Bounds on ground-state correlations in the t–J model on the square lattice at n = 4/5

Spin-½ electrons move on an infinite two-dimensional lattice, and the operators c are projected so that no site is doubly occupied. The bond vectors, in the lattice basis, are (1,0), (0,1). Each site has four bonds.

  H = Σ_bonds [−t T_ij + J(S_i·S_j − (1/4) n_i n_j)],

with T_ij = Σ_σ (c†_iσ c_jσ + h.c.), n_i = n_i↑ + n_i↓ and S_i the spin at i. Here t = 1 and J = 0.4. There are n = 4/5 electrons per site, and e is the ground-state energy per site. What can be proved about ⟨S(00)·S(01)⟩ and ⟨T(00,01)⟩ and about other local means, in any ground state averaged over the translations and point symmetries of H? Sites are named by position, so 10 is the site at (1,0).

Bounds and proved ranges are rounded outwards (lower ends down, upper ends up), and a tiny safety margin can shift even round values. Percentages and ratios come from the printed numbers.

Averaging also over spin rotations changes none of the means bounded here. The state's expectation values (moments) have the given density, and obey four more kinds of constraint. Minimizing and maximizing a mean over all symmetric moments that do so is a semidefinite program, whose dual certifies the range.

Positivity: ⟨O†O⟩ ≥ 0 for every O on one bond, and for all linear combinations of the following. Operators are taken from windows: those of radius 0 to 5, counted in bonds, around the site 00 hold 1, 5, 13, 25, 41 and 61 sites. The largest supplies c_i. That of radius 2 supplies S_i; n_i; c†_i c_j; c_i c_j; ñ_i c_j; S_i c_j; S_i S_j; S_i c_l. Here a pair i, j is a bond; l is two bonds from i; ñ_i = n_i − 2/3. Adjoints and all spin components are included. Positivity is also imposed for all O on the sites 00 01 10 11. These involve 842 moments and give e ≥ −0.881.

Energy: a ground state lies below every trial state. Uncorrelated sites, filled at random, have energy −0.128. A Fermi sea with one fixed spin direction on each site in a quadrupled cell (a net spin of 0.15 per site, densities that differ by up to 0.44 on equivalent sites) gives e ≤ −0.590. Separate strips holding 7/8 of the bonds, in matrix-product states of bond dimension 120, give e ≤ −0.725. So the moments' energy is held below −0.725.

Stationarity: ⟨[H, O]⟩ = 0 for every number-conserving O. A search among O of low degree gave two independent equations with no new moments.

Stability: the state is a ground state of H − μN for some chemical potential μ, so ⟨O†[H − μN, O]⟩ ≥ 0. This is imposed for linear combinations of one-site operators from the window of radius 2. Since μ is unknown, they have to conserve N. For Hermitian O it is the sum rule ⟨[O, [H, O]]⟩ ≥ 0:
  O = n(00) gives 4⟨T(00,01)⟩ ≥ 0;
  O = Sᶻ(00) gives ⟨T(00,01)⟩ − (16/15)⟨S(00)·S(01)⟩ ≥ 0.

The table has the proved ranges as constraints are added, and then as some are weakened again.
constraints | ⟨S(00)·S(01)⟩ | ⟨T(00,01)⟩ | seconds
single bonds and energy | −0.581 to 0.155 | 0.053 to 0.401 | <0.1
positivity and energy | −0.258 to 0.063 | 0.190 to 0.328 | 20
+ stationarity | −0.258 to 0.063 | 0.190 to 0.328 | 20
+ stability | −0.258 to 0.063 | 0.190 to 0.328 | 19
all four, with the mean-field ceiling −0.590 | −0.272 to 0.159 | 0.113 to 0.328 | 20
no energy ceiling | −0.286 to 0.177 | −0.001 to 0.328 | 18
no energy ceiling and no stability | −0.286 to 0.201 | −0.328 to 0.328 | 19
For ⟨S(00)·S(01)⟩, stationarity leaves the range as it is. With no ceiling it is 1.4 times as wide. For ⟨T(00,01)⟩, stationarity leaves the range as it is. With no ceiling it is 2.4 times as wide, and there stability cuts 50% of the range.

With all constraints, the proved ranges are these, beside uncertified values.
mean | bonds apart | proved range | best trial state | mean field
⟨T(00,01)⟩ | 1 | 0.190 to 0.328 | 0.240 | 0.213
⟨T(00,11)⟩ | 2 | −0.219 to 0.227 | 0.028 | −0.092
⟨T(00,20)⟩ | 2 | −0.285 to 0.290 | 0.005 | −0.023
⟨S(00)·S(01)⟩ | 1 | −0.258 to 0.063 | −0.149 | −0.051
⟨S(00)·S(20)⟩ | 2 | −0.294 to 0.186 | 0.023 | 0.014
⟨S(00)·S(11)⟩ | 2 | −0.258 to 0.174 | 0.022 | 0.089
⟨n(00) n(01)⟩ | 1 | 0.599 to 0.702 | 0.626 | 0.617
⟨n(00) n(20)⟩ | 2 | 0.530 to 0.750 | 0.633 | 0.616
⟨n(00) n(11)⟩ | 2 | 0.599 to 0.738 | 0.636 | 0.635

The sign of the spin correlation is left open for ⟨S(00)·S(01)⟩, ⟨S(00)·S(20)⟩ and ⟨S(00)·S(11)⟩. The ranges exclude none of the mean-field values. The energy itself is known to 26% of the 0.597 gained over the uncorrelated sites: −0.881 ≤ e ≤ −0.725.